The curvature of the energy in N for the Bose–Hubbard model on an octahedron

The bonds ⟨ij⟩ are 1–2, 1–3, 1–4, 1–5, 2–3, 2–4, 2–6, 3–5, 3–6, 4–5, 4–6, 5–6. N bosons have H = −Σ t(bᵢ†bⱼ + bⱼ†bᵢ) + Σ U nᵢ(nᵢ − 1)/2. With E(N) the lowest eigenvalue, is G = E(N + 1) + E(N − 1) − 2E(N) positive?
  N = 3; t = 1; U = 8

Bounds are rounded outwards (lower ones down, upper ones up). Percentages come from the rounded numbers as printed.

Take N = 2. Use the symmetric wavefunction ψ of the N positions, labelled by the sites' occupations. A hop from a site with n bosons then carries a factor n. No off-diagonal element is positive, so by Perron–Frobenius some ground state is nonnegative and has every symmetry. Up to the site permutations (1 2 3 6 5 4), (1 6) and (1 2 6 5), the amplitudes (with their weights) are ψ₁ on 200000 (6), ψ₂ on 110000 (24), ψ₃ on 100001 (6). The weight w counts the configurations that share an amplitude, times N!/Π nᵢ!. H is symmetric for the squared norm Σ wψ², and ⟨H⟩ = Σ wψ(Hψ)/Σ wψ². On the amplitudes, H acts as
  (Hψ)₁ = 8ψ₁ − 8ψ₂
  (Hψ)₂ = −2ψ₁ − 4ψ₂ − 2ψ₃
  (Hψ)₃ = −8ψ₂
For any positive ψ, the lowest level is a weighted average of the entry-by-entry ratios Hψ/ψ, as the overlap of ψ with that nonnegative ground state shows. So the least ratio is a lower bound (Barta), while ⟨H⟩ is an upper bound. ψ = (10, 19, 21) gives Hψ = (−72, −138, −152), with ratios of about −7.2, −7.26, −7.24. The least gives E(2) ≥ −138/19 ≥ −7.2632, and ⟨H⟩ = (−4320 − 62928 − 19152)/(600 + 8664 + 2646) = −2880/397 ≤ −7.2544.

Take N = 3. The amplitudes (with their weights) are ψ₁ on 300000 (6), ψ₂ on 210000 (72), ψ₃ on 200001 (18), ψ₄ on 111000 (48), ψ₅ on 110010 (72). Now
  (Hψ)₁ = 24ψ₁ − 12ψ₂
  (Hψ)₂ = −ψ₁ + 4ψ₂ − ψ₃ − 4ψ₄ − 2ψ₅
  (Hψ)₃ = −4ψ₂ + 8ψ₃ − 8ψ₅
  (Hψ)₄ = −6ψ₂ − 6ψ₅
  (Hψ)₅ = −2ψ₂ − 2ψ₃ − 4ψ₄ − 4ψ₅
ψ = (6, 16, 19, 31, 34) gives Hψ = (−48, −153, −184, −300, −330), with ratios of about −8, −9.56, −9.68, −9.68, −9.71. The least gives E(3) ≥ −165/17 ≥ −9.7059, and ⟨H⟩ = (−1728 − 176256 − 62928 − 446400 − 807840)/(216 + 18432 + 6498 + 46128 + 83232) ≤ −9.6769.

Take N = 4. The amplitudes (with their weights) are ψ₁ on 400000 (6), ψ₂ on 310000 (96), ψ₃ on 300001 (24), ψ₄ on 220000 (72), ψ₅ on 211000 (288), ψ₆ on 210010 (144), ψ₇ on 210001 (288), ψ₈ on 200002 (18), ψ₉ on 111100 (288), ψ₁₀ on 110011 (72). Now
  (Hψ)₁ = 48ψ₁ − 16ψ₂
  (Hψ)₂ = −ψ₁ + 22ψ₂ − ψ₃ − 3ψ₄ − 6ψ₅ − 3ψ₆
  (Hψ)₃ = −4ψ₂ + 24ψ₃ − 12ψ₇
  (Hψ)₄ = −4ψ₂ + 16ψ₄ − 8ψ₅ − 4ψ₇
  (Hψ)₅ = −2ψ₂ − 2ψ₄ + 4ψ₅ − 2ψ₆ − 2ψ₇ − 4ψ₉
  (Hψ)₆ = −2ψ₂ − 4ψ₅ + 8ψ₆ − 6ψ₇ − 4ψ₉
  (Hψ)₇ = −ψ₃ − ψ₄ − 2ψ₅ − 3ψ₆ + 6ψ₇ − ψ₈ − 4ψ₉ − 2ψ₁₀
  (Hψ)₈ = −16ψ₇ + 16ψ₈
  (Hψ)₉ = −4ψ₅ − 2ψ₆ − 4ψ₇ − 4ψ₉ − 2ψ₁₀
  (Hψ)₁₀ = −8ψ₇ − 8ψ₉
ψ = (2, 6, 7, 8, 15, 17, 18, 11, 33, 36) gives Hψ = (0, −42, −72, −88, −170, −176, −203, −112, −370, −408), with ratios of about 0, −7, −10.29, −11, −11.33, −10.35, −11.28, −10.18, −11.21, −11.33. The least gives E(4) ≥ −34/3 ≥ −11.3334, and ⟨H⟩ = (−24192 − 12096 − 50688 − 734400 − 430848 − 1052352 − 22176 − 3516480 − 1057536)/(24 + 3456 + 1176 + 4608 + 64800 + 41616 + 93312 + 2178 + 313632 + 93312) ≤ −11.1642.

Hence G ≥ −11.3334 − 7.2632 − 2·(−9.6769) = 0.7572 and G ≤ −11.1642 − 7.2544 − 2·(−9.7059) = 0.9932, a range of 25% of the uncertified numerical value 0.929. So G > 0, and at any chemical potential μ strictly between −2.4137 and −1.6565, E − μN is lower at N = 3 than at 2 or 4.